Ranking eight arrangements of two electrons on charges 3/2, 3/2, 1 and 3/2 at R = 1.5 bohr

Two electrons (three for doublets and quartets) move in the continuum around fixed charges Z = 3/2, 3/2, 3/2 and 1. In atomic units Ĥ is the sum of h = −∇²/2 − ΣZ/r for each electron and the Coulomb energies among the electrons and among the centres. With R = 1.5, the shapes are:
(a) X(1), X(2), X(3) and X(4) lie on a line in that order, with spacing R, with charges (3/2, 3/2, 1, 3/2) (C∞v)
(b) X(1), X(2), X(3) and X(4) lie on a line in that order, with spacing R, with charges (3/2, 3/2, 3/2, 1) (C∞v)
(c) X(2), X(3) and X(4) form an equilateral triangle, at a distance R from X(1) at its centre, with charges (1, 3/2, 3/2, 3/2) (D3h)
(d) X(2), X(3) and X(4) form an equilateral triangle, at a distance R from X(1) at its centre, with charges (3/2, 3/2, 3/2, 1) (C2v, in the yz plane)
(e) X(1), X(2), X(3) and X(4) go round a square of side R, with charges (3/2, 3/2, 3/2, 1) (C2v, in the yz plane)
(f) X(1), X(2), X(3) and X(4) form a regular tetrahedron of edge R, with charges (3/2, 3/2, 3/2, 1) (C3v)
(g) X(1), X(2), X(3) and X(4) go round a rhombus of side R, whose angle at X(1) is 60°, with charges (3/2, 3/2, 1, 3/2) (C2v, in the yz plane)
(h) X(1), X(2), X(3) and X(4) go round a rhombus of side R, whose angle at X(1) is 60°, with charges (3/2, 3/2, 3/2, 1) (C2v, in the yz plane)
How are their lowest singlets, triplets, doublets and quartets ordered?

Bounds are rounded outwards (lower ones down, upper ones up). Widths come from the printed bounds.

Each shape's own Coulomb energy, and certified bounds on its lowest one-electron levels, are:

shape | centres' energy | lower bounds on the levels of h
(a) | 2·(3/2)/1.5 + (9/4)/1.5 + (3/2)/3 + (9/4)/3 + (9/4)/4.5 = 5.25 | 1σ −3.359, 2σ −2.838, 3σ −2.431
(b) | (3/2)/1.5 + 2·(9/4)/1.5 + (3/2)/3 + (9/4)/3 + (3/2)/4.5 ≈ 5.583 | 1σ −3.584, 2σ −3.006, 3σ −2.379
(c) | 3·(3/2)/1.5 + 3·(9/4)/2.598 ≈ 5.598 | 1a₁′ −3.483, 1e′ −2.808, 2a₁′ −2.009
(d) | (3/2)/1.5 + 2·(9/4)/1.5 + 2·(3/2)/2.598 + (9/4)/2.598 ≈ 6.021 | 1a₁ −3.831, 1b₂ −2.953, 2a₁ −2.663
(e) | 2·(3/2)/1.5 + 2·(9/4)/1.5 + (3/2)/2.121 + (9/4)/2.121 ≈ 6.768 | 1a₁ −4.024, 1b₂ −3.156, 2a₁ −2.962
(f) | 3·(3/2)/1.5 + 3·(9/4)/1.5 = 7.5 | 1a₁ −4.375, 1e −3.095, 2a₁ −2.747
(g) | 2·(3/2)/1.5 + 3·(9/4)/1.5 + (3/2)/2.598 ≈ 7.077 | 1a₁ −4.213, 2a₁ −3.094, 1b₂ −3.052
(h) | 3·(3/2)/1.5 + 2·(9/4)/1.5 + (9/4)/2.598 ≈ 6.866 | 1a₁ −4.071, 1b₂ −3.201, 2a₁ −2.809

The electrons' repulsion is positive, so filling those levels gives a lower bound, called bare. Bazley's bound restores part of the repulsion, by the Cauchy–Schwarz inequality 1/r₁₂ ≥ (Q r₁₂ Q)⁻¹ on a set Q of orbital pairs. Correlated Gaussians give the upper bound. If that lies below Bazley's bound ρ on the next level of the same symmetry (or a later one, if several are treated together), their residual, weighted by the inverse kinetic energy, gives a third lower bound (Temple and Lehmann). The lowest singlet has no node and so is totally symmetric, while for other spins the lower bounds are taken over every symmetry and Gaussians are tried in the likeliest. The leading configurations' weights are uncertified. Energies below include the centres' own, unrounded. Each enclosure's width is divided by the difference between the table's highest and lowest upper bounds, and braces group overlapping enclosures.

singlet | lowest found | bare | Bazley | best enclosure | width
(a) | ¹Σ⁺ (1σ)² 79% | −1.468 | −0.743 | [−0.714657, −0.714200] | 0.10%
(b) | ¹Σ⁺ (1σ)² 91% | −1.585 | −0.833 | [−0.799970, −0.799809] | 0.036%
(c) | ¹A₁′ (1a₁′)² 95% | −1.368 | −0.684 | [−0.6569439, −0.6569210] | 0.0051%
(d) | ¹A₁ (1a₁)² 94% | −1.642 | −0.821 | [−0.7699362, −0.7698962] | 0.0089%
(e) | ¹A₁ (1a₁)² 96% | −1.281 | −0.498 | [−0.4660667, −0.4660198] | 0.010%
(f) | ¹A₁ (1a₁)² 97% | −1.250 | −0.394 | [−0.3481130, −0.3480891] | 0.0053%
(g) | ¹A₁ (1a₁)² 97% | −1.349 | −0.503 | [−0.4673132, −0.4672700] | 0.0096%
(h) | ¹A₁ (1a₁)² 96% | −1.276 | −0.470 | [−0.4320700, −0.4320277] | 0.0094%

So (b) < (d) < (a) < (c) < (g) < (e) < (h) < (f), with (b) the lowest of these by at least 0.0298728. Of 28 comparisons with the upper bounds, the bare bounds settle 0, Bazley's 24 and the best 28. Without the centres' energy the order is (f) < (g) < (h) < (e) < (d) < (b) < (c) < (a).

triplet | lowest found | bare | Bazley | best enclosure | width
(a) | ³Σ⁺ 1σ 2σ 96% | −0.947 | −0.554 | [−0.544362, −0.544155] | 0.017%
(b) | ³Σ⁺ 1σ 2σ 98% | −1.007 | −0.533 | [−0.519831, −0.519696] | 0.011%
(c) | ³E′ 1a₁′ 1e′ 99% | −0.693 | −0.222 | [−0.2097494, −0.2096816] | 0.0056%
(d) | ³B₂ 1a₁ 1b₂ 98% | −0.764 | −0.238 | [−0.2189581, −0.2189338] | 0.0020%
(e) | ³B₂ 1a₁ 1b₂ 99% | −0.413 | 0.137 | [0.1487076, 0.1487359] | 0.0024%
(f) | ³E 1a₁ 1e 99% | 0.030 | 0.636 | [0.655795, 0.655904] | 0.0091%
(g) | ³A₁ 1a₁ 2a₁ 99% | −0.230 | 0.342 | [0.3571454, 0.3572229] | 0.0065%
(h) | ³B₂ 1a₁ 1b₂ 99% | −0.406 | 0.131 | [0.1430590, 0.1430821] | 0.0019%

So (a) < (b) < (d) < (c) < (h) < (e) < (g) < (f), with (a) the lowest of these by at least 0.024324. Of 28 comparisons with the upper bounds, the bare bounds settle 10, Bazley's 26 and the best 28. Without the centres' energy the order is (f) < (h) < (g) < (e) < (d) < (b) < (c) < (a).

doublet | lowest found | bare | Bazley | best enclosure | width
(a) | ²Σ⁺ | −4.306 | −2.722 | [−2.7095, −2.6643] | 7.5%
(b) | ²Σ⁺ | −4.591 | −2.756 | [−2.7378, −2.6960] | 6.9%
(c) | ²E′ | −4.176 | −2.486 | [−2.4508, −2.4339] | 2.8%
(d) | ²B₂ | −4.595 | −2.651 | [−2.5931, −2.5703] | 3.8%
(e) | ²B₂ | −4.437 | −2.424 | [−2.3864, −2.3610] | 4.2%
(f) | ²E | −4.345 | −2.183 | [−2.10082, −2.09108] | 1.6%
(g) | ²A₁ | −4.443 | −2.368 | [−2.3384, −2.2956] | 7.1%
(h) | ²B₂ | −4.477 | −2.485 | [−2.4327, −2.4133] | 3.2%

So {(b), (a)} < (d) < (c) < (h) < (e) < (g) < (f). Of 28 comparisons with the upper bounds, the bare bounds settle 0, Bazley's 24 and the best 27. Without the centres' energy the order is (f) < (g) < (h) < (e) < (d) < (b) < (c) < (a).

quartet | lowest found | bare | Bazley | best enclosure | width
(a) | ⁴Σ⁺ | −3.378 | −2.173 | [−2.14846, −2.14097] | 0.84%
(b) | ⁴Σ⁺ | −3.386 | −2.013 | [−1.9957, −1.9831] | 1.4%
(c) | ⁴A₂′ | −3.501 | −2.164 | [−2.14043, −2.13787] | 0.29%
(d) | ⁴B₂ | −3.427 | −1.936 | [−1.9226, −1.9003] | 2.5%
(e) | ⁴B₂ | −3.375 | −1.718 | [−1.7083, −1.6919] | 1.8%
(f) | ⁴A₂ | −3.065 | −1.293 | [−1.25190, −1.24617] | 0.64%
(g) | ⁴B₂ | −3.282 | −1.551 | [−1.5365, −1.5170] | 2.2%
(h) | ⁴B₂ | −3.215 | −1.574 | [−1.574, −1.5411] | 3.7%

So (a) < (c) < (b) < (d) < (e) < (h) < (g) < (f), with (a) the lowest of these by at least 0.00054. Of 28 comparisons with the upper bounds, the bare bounds settle 0, Bazley's 26 and the best 28. Without the centres' energy the order is (f) < (g) < (e) < (h) < (d) < (c) < (b) < (a).